The vorticity at which a superconducting ring nucleates in a uniform field

The linearized Ginzburg–Landau operator H = (−i∇ − A)² + 4r² acts on the continuum ring 2/3 < r < 1, with ∂ψ/∂r = 0 at r = 2/3 and ∂ψ/∂r = 0 at r = 1. The field is B = 14, in the hole too, plus a line of 2/3 flux quanta at the centre, so A_φ = (2/3)/r + 7r. Which angular factor e^(imφ) has the lowest level E, and what is E?

Bounds are rounded outwards (lower ones down, upper ones up). Gaps come from the printed numbers.

The enclosed flux is Φ = 2/3 + 7r² quanta, and sector m has the potential (m − Φ)²/r² + 4r². Since 34/9 ≤ Φ ≤ 23/3, any m < 3 or m > 8 has a higher potential everywhere than the nearer of those two, and can't be lowest. Put r = 2/3 + (1/3)x and call the radial function f(x). For f > 0 obeying the boundary conditions, a sector's lowest level lies within the range of Hf/f (Barta). When its numerator and denominator are expanded in x^j(1 − x)^(n − j), with n the larger degree, Hf/f is a weighted mean of the ratios of their coefficients. Numerical solutions suggest separating the sectors at 5.05.

m = 5: Hf = [−(324 + 324x + 81x²)f″ − (162 + 81x)f′ + (185 − 488x + 726x² + 424x³ + 53x⁴)f]/(36 + 36x + 9x²), with f′(1) = 0 and f′(0) = 0.
  f = 65 + x² − 24x³ + 27x⁴ − 10x⁵ + 2x⁶, f′ = 2x − 72x² + 108x³ − 50x⁴ + 12x⁵,
  Hf/f = (11377 + 13964x + 395x² − 17544x³ + 39346x⁴ − 33160x⁵ + 8897x⁶ + 1940x⁷ − 1357x⁸ + 318x⁹ + 106x¹⁰)/(2340 + 2340x + 621x² − 828x³ + 117x⁴ + 396x⁵ − 45x⁶ − 18x⁷ + 18x⁸).
The ratios are 11377/2340 ≈ 4.86, 127734/25740 ≈ 4.96, 638036/126981 ≈ 5.02, 1853560/369180 ≈ 5.02, 3489744/699669 ≈ 4.99, 4483080/903006 ≈ 4.96, 3995531/804420 ≈ 4.97, 2439144/489258 ≈ 4.99, 973740/194949 ≈ 4.99, 229086/46116 ≈ 4.97, 24282/4941 ≈ 4.91, all below 5.05.

m = 3: Hf = [−(324 + 324x + 81x²)f″ − (162 + 81x)f′ + (113 + 520x + 978x² + 424x³ + 53x⁴)f]/(36 + 36x + 9x²).
  f = 4 − 3x² + 2x³, f′ = −6x + 6x²,
  Hf/f = (2396 + 1108x − 315x² − 1096x³ − 1682x⁴ + 684x⁵ + 689x⁶ + 106x⁷)/(144 + 144x − 72x² − 36x³ + 45x⁴ + 18x⁵).
The ratios are 2396/144 ≈ 16.64, 17880/1152 ≈ 15.52, 56649/3816 ≈ 14.85, 97809/6804 ≈ 14.38, 96804/7101 ≈ 13.63, 52848/4401 ≈ 12.01, 14472/1539 ≈ 9.40, 1890/243 ≈ 7.78, all above 5.05.

m = 4: Hf = [−(324 + 324x + 81x²)f″ − (162 + 81x)f′ + (68 + 16x + 852x² + 424x³ + 53x⁴)f]/(36 + 36x + 9x²).
  f = 6 − 3x² + 2x³, f′ = −6x + 6x²,
  Hf/f = (2352 − 876x + 1020x² + 1174x³ − 2206x⁴ + 432x⁵ + 689x⁶ + 106x⁷)/(216 + 216x − 54x² − 36x³ + 45x⁴ + 18x⁵).
The ratios are 2352/216 ≈ 10.89, 15588/1728 ≈ 9.02, 45156/5778 ≈ 7.82, 75454/10494 ≈ 7.19, 77490/11241 ≈ 6.89, 47310/7173 ≈ 6.60, 15939/2565 ≈ 6.21, 2691/405 ≈ 6.64, all above 5.05.

m = 6: Hf = [−(324 + 324x + 81x²)f″ − (162 + 81x)f′ + (464 − 992x + 600x² + 424x³ + 53x⁴)f]/(36 + 36x + 9x²).
  f = 165 + 71x² − 132x³ + 93x⁴ − 34x⁵ + 11x⁶ − 2x⁷, f′ = 142x − 396x² + 372x³ − 170x⁴ + 66x⁵ − 14x⁶,
  Hf/f = (30552 + 23916x + 68116x² − 167020x³ + 245853x⁴ − 178674x⁵ + 39835x⁶ + 8134x⁷ − 903x⁸ + 1662x⁹ − 265x¹⁰ − 106x¹¹)/(5940 + 5940x + 4041x² − 2196x³ − 765x⁴ + 936x⁵ + 9x⁶ + 18x⁷ + 27x⁸ − 18x⁹).
The ratios are 30552/5940 ≈ 5.1434, 359988/71280 ≈ 5.0503, 1987636/390141 ≈ 5.0947, 6563324/1281573 ≈ 5.1213, 14313949/2800143 ≈ 5.1119, 21724865/4265217 ≈ 5.0935, 23502056/4616910 ≈ 5.0904, 18127790/3550374 ≈ 5.1059, 9740982/1901502 ≈ 5.1228, 3461106/676224 ≈ 5.1183, 733104/143964 ≈ 5.0923, 71100/13932 ≈ 5.1034, all above 5.05.

m = 7: Hf = [−(324 + 324x + 81x²)f″ − (162 + 81x)f′ + (905 − 1496x + 474x² + 424x³ + 53x⁴)f]/(36 + 36x + 9x²).
  f = 5 + 4x² − 4x³ + x⁴, f′ = 8x − 12x² + 4x³,
  Hf/f = (1933 − 3592x + 10526x² − 9104x³ + 7754x⁴ − 1696x⁵ − 1010x⁶ + 212x⁷ + 53x⁸)/(180 + 180x + 189x² − 72x⁴ + 9x⁶).
The ratios are 1933/180 ≈ 10.74, 11872/1620 ≈ 7.33, 39506/6489 ≈ 6.09, 86868/14994 ≈ 5.79, 129714/21663 ≈ 5.99, 131328/19872 ≈ 6.61, 85968/11232 ≈ 7.65, 32076/3564 ≈ 9.00, 5076/486 ≈ 10.44, all above 5.05.

m = 8: Hf = [−(324 + 324x + 81x²)f″ − (162 + 81x)f′ + (1508 − 2000x + 348x² + 424x³ + 53x⁴)f]/(36 + 36x + 9x²).
  f = 2 + 3x² − 2x³, f′ = 6x − 6x²,
  Hf/f = (1072 − 3028x + 9108x² − 6710x³ + 5150x⁴ + 576x⁵ − 689x⁶ − 106x⁷)/(72 + 72x + 126x² + 36x³ − 45x⁴ − 18x⁵).
The ratios are 1072/72 ≈ 14.89, 4476/576 ≈ 7.77, 13452/2070 ≈ 6.50, 30930/4266 ≈ 7.25, 46350/5319 ≈ 8.71, 43938/3915 ≈ 11.22, 23949/1539 ≈ 15.56, 5373/243 ≈ 22.11, all above 5.05.

So the ground state has m = 5. Polynomials fitted to flatten Hf/f about the numerical energies, checked exactly, for it and for m = 6, which lies about 0.135 higher:
degree | E ≥ | E ≤ | m = 6 level ≥ | ≤ | E's gap/splitting | seconds
3 | 3.5 | 8.4 | 2.7 | 10.1 | 36 | 0.01
4 | 4.60 | 5.36 | 4.62 | 5.62 | 5.6 | 0.01
6 | 4.9664 | 4.9717 | 5.086 | 5.124 | 0.039 | 0.02
8 | 4.96862 | 4.96934 | 5.1032 | 5.1053 | 0.0053 | 0.03
11 | 4.9689721 | 4.9689744 | 5.1042252 | 5.1042333 | 1.7e-5 | 0.05
15 | 4.96897326918 | 4.96897327012 | 5.1042292429 | 5.1042292470 | 7.0e-9 | 0.06

The candidate sectors' lowest levels are about 13.077 (m = 3), 7.588 (m = 4), 4.969 (m = 5), 5.104 (m = 6), 7.856 (m = 7) and 13.078 (m = 8). The commutator bound H ≥ B + 4r² would claim 142/9, which is false here: it omits a boundary term.

The lowest sector as B is scaled, with the flux line fixed:
factor | m | lower | upper
0.3 | 2 | 3.0628 | 3.0629
0.55 | 3 | 3.5594 | 3.5595
0.85 | 5 | 4.2953 | 4.2954
1 | 5 | 4.9689 | 4.9690
1.1 | 6 | 5.0829 | 5.0830